He⁺ in a spherical cavity with a metal wall: local-energy bounds

In atomic units, H = −½∇² − 2/r + 2 − 0.5/(1 − r²) acts in the 3D continuum region r < 1, with ψ = 0 at r = 1. The last two terms are the potentials of the charge that the nucleus and the electron induce on the grounded wall. Bound E, the lowest level with ℓ = 3, from both sides. Levels are counted within that sector.

Bounds are rounded outwards (lower ones down, upper ones up). Gaps come from the printed numbers.

Put r = x and write the radial function as r³ f(x). On 0 < x < 1,
  Hf = [−(x − x³)f″ − (8 − 8x²)f′ − (4 − 3x − 4x² + 4x³)f]/(2x − 2x³).
The boundary condition is f(1) = 0. If f > 0 inside, E lies between the extremes of the local energy e = Hf/f (Barta). For e to stay finite, f needs f′(0) = −½f(0) (the cusp) and f″(1) = −(15/2)f′(1).

For f = a₀ + a₁x + a₂x² + a₃x³ that means a₀ + 2a₁ = 0, a₀ + a₁ + a₂ + a₃ = 0 and 15a₁ + 34a₂ + 57a₃ = 0, so f = 46 − 23x − 72x² + 49x³ = (1 − x)(46 + 23x − 49x²). Then e = (1526 + 1801x + 92x² − 196x³)/(92 + 138x − 52x² − 98x³), which is least near x = 0.17 and greatest at x = 1, so 16.1 ≤ E ≤ 40.2875.

Degree 4 allows:
  f = (1 − x)(16 + 8x − 37x² + 17x³) = 16 − 8x − 45x² + 54x³ − 17x⁴,
  f′ = −8 − 90x + 162x² − 68x³,
  f″ = −90 + 324x − 204x²,
  (2x − 2x³)·Hf = 890x − 1464x² − 509x³ + 1702x⁴ − 403x⁵ − 284x⁶ + 68x⁷,
  e = (890 + 316x − 767x² − 148x³ + 68x⁴)/(32 + 48x − 58x² − 40x³ + 34x⁴).
Expand both polynomials in x^j(1 − x)^(4 − j):
j | numerator | denominator | ratio
0 | 890 | 32 | 27.81
1 | 3876 | 176 | 22.02
2 | 5521 | 278 | 19.86
3 | 2826 | 116 | 24.36
4 | 359 | 16 | 22.44
The denominators are positive, so f has no other zero and e is a weighted mean of the ratios. Rows 2 and 0, rounded outwards, prove 19.85 ≤ E ≤ 27.82. Subdivision sharpens that to 21.79 ≤ E ≤ 27.82, with e least near x = 0.52.

Degree 6 does better:
  f = (1 − x)(16 + 8x − 27x² − 13x³ + 30x⁴ − 10x⁵) = 16 − 8x − 35x² + 14x³ + 43x⁴ − 40x⁵ + 10x⁶,
  f′ = −8 − 70x + 42x² + 172x³ − 200x⁴ + 60x⁵,
  f″ = −70 + 84x + 516x² − 800x³ + 300x⁴,
  (2x − 2x³)·Hf = 710x − 304x² − 2779x³ + 2582x⁴ + 1597x⁵ − 2444x⁶ + 478x⁷ + 200x⁸ − 40x⁹,
  e = (710 + 1116x − 1257x² − 1048x³ + 758x⁴ + 120x⁵ − 40x⁶)/(32 + 48x − 38x² − 80x³ + 34x⁴ + 40x⁵ − 20x⁶).
Expand both polynomials in x^j(1 − x)^(6 − j):
j | numerator | denominator | ratio
0 | 710 | 32 | 22.188
1 | 5376 | 240 | 22.400
2 | 14973 | 682 | 21.955
3 | 19284 | 888 | 21.716
4 | 11882 | 526 | 22.589
5 | 3304 | 148 | 22.324
6 | 359 | 16 | 22.438
Rows 3 and 4, rounded outwards, prove 21.716 ≤ E ≤ 22.590. Subdivision sharpens that to 22.055 ≤ E ≤ 22.438, with e least near x = 0.42.

The next level in the sector is Δ ≈ 29.1 higher. Polynomials fitted to flatten e about a numerical solution's energy, checked exactly, give:
degree | lower | upper | gap/Δ | seconds
5 | 21.0 | 23.3 | 0.079 | 0.008
7 | 22.175 | 22.275 | 0.0034 | 0.01
9 | 22.2270 | 22.2292 | 7.6e-5 | 0.02
11 | 22.228097 | 22.228130 | 1.1e-6 | 0.02
14 | 22.228113534 | 22.228113551 | 5.8e-10 | 0.03

At E ≈ 22.23 the eigenfunction's series begins 1 − 0.5x − 2.19x² + 0.983x³ + 1.95x⁴ − 0.801x⁵, and f/16 begins 1 − 0.5x − 2.19x² + 0.875x³ + 2.69x⁴ − 2.5x⁵. The printed f of degree 6 has ⟨r⟩ ≈ 0.6854, against 0.6846 for the eigenfunction (both uncertified). Its bounds are 0.013 Δ apart, while its mean energy is only 1.2e-5 Δ above E (from unrounded values).

The sector's lowest level of H + g/r is concave in g, with slope ⟨1/r⟩. Local-energy bounds put it above 23.7460 at g = 1, above 20.7023 at g = −1 and below 22.2282 at g = 0. The two chords give 1.5178 ≤ ⟨1/r⟩ ≤ 1.5259.